Stability against breakup of charges (+3, +2, −3, −2) of masses (3, 3, 2, 1)

Four point charges move in continuous three-dimensional space, with H = Σ pᵢ²/2mᵢ + Σᵢ<ⱼ qᵢqⱼ/rᵢⱼ and ħ = 1. Particles 1 to 4 have charges +3, +2, −3, −2 and masses 3, 3, 2, 1. E is the bottom of the spectrum, at zero total momentum. Labels such as 13 name groups of particles. Is there a bound state, and by how much?

All bounds are rounded outwards (lower ones down, upper ones up). Percentages come from the printed numbers and, except the first trial function's, are rounded down.

By the HVZ theorem the continuum starts at the lowest breakup into two fragments. A trial energy proves binding only against lower bounds on those. A fragment with no attraction counts as 0, and a pair with attraction −g/r and ν = 1/mᵢ + 1/mⱼ has −g²/(2ν). Triples are bounded below by a verified local energy (Barta) or by their pairs. Upper bounds come from Gaussians or from their own breakups. Rounded outwards:
13: g = 9, ν = 5/6, energy −48.6
14: g = 6, ν = 4/3, energy −13.5
23: g = 6, ν = 5/6, energy −21.6
24: g = 4, ν = 4/3, energy −6
123: [−48.69056, −48.60000], not shown to be below its pair 13
124: [−13.51952, −13.50000], not shown to be below its pair 14
134: [−48.68544, −48.60000], not shown to be below its pair 13
234: [−21.63264, −21.60000], not shown to be below its pair 23

The breakups are:
fragments | their charges | energy
13 + 24 | 0, 0 | −54.6
134 + 2 | −2, +2 | [−48.68544, −48.60000]
123 + 4 | +2, −2 | [−48.69056, −48.60000]
14 + 23 | +1, −1 | −35.1
234 + 1 | −3, +3 | [−21.63264, −21.60000]
124 + 3 | +3, −3 | [−13.51952, −13.50000]
12 + 34 | +5, −5 | 0
The lowest is 13 + 24.

A first trial function is exp(−Σ aᵢⱼrᵢⱼ²), with a₁₃ = 33, a₁₄ = 0.039, a₂₃ = 0.099, a₂₄ = 2.5 and the rest zero. Its kinetic energy is (3/2)Σaν ≈ (3/2)(33 × 5/6 + 0.039 × 4/3 + 0.099 × 5/6 + 2.5 × 4/3) ≈ 46.5. Each ⟨1/r⟩ is √(8/(πΩ)), where Ω is the pair's resistance in a network of conductances aᵢⱼ: Ω₁₂ = 7.294, Ω₁₃ = 0.03028, Ω₁₄ = 7.465, Ω₂₃ = 7.280, Ω₂₄ = 0.3956, Ω₃₄ = 7.453. The potential energy is 6 × 0.5909 − 9 × 9.170 − 6 × 0.5841 − 6 × 0.5914 − 4 × 2.537 + 6 × 0.5845 ≈ −92.7. The total, about −46.2, is 15% short of −54.60000.

Sums of such Gaussians, with every aᵢⱼ locally optimized as a random search adds terms, under a growing cap on their widths, give in ball arithmetic the upper bounds U. Margins are relative, and rounded down.
Gaussians | U | margin below −54.60000 | seconds
1 | −46.329 | −15.2% | 0.1
3 | −53.386 | −2.23% | 0.3
8 | −54.474 | −0.231% | 1
20 | −54.59285 | −0.0131% | 2.0
60 | −54.59856 | −0.00264% | 4.2
200 | −54.59958 | −7.70×10⁻⁴% | 15

The best U stays 4.2×10⁻⁴ above the fragments' upper bound, with ⟨r₃₄⟩ = 36 in the last trial state. So no binding is found, though these bounds don't exclude it. A separate splitting of H into triples gives E ≥ −56.39, so the binding energy is at most 1.79.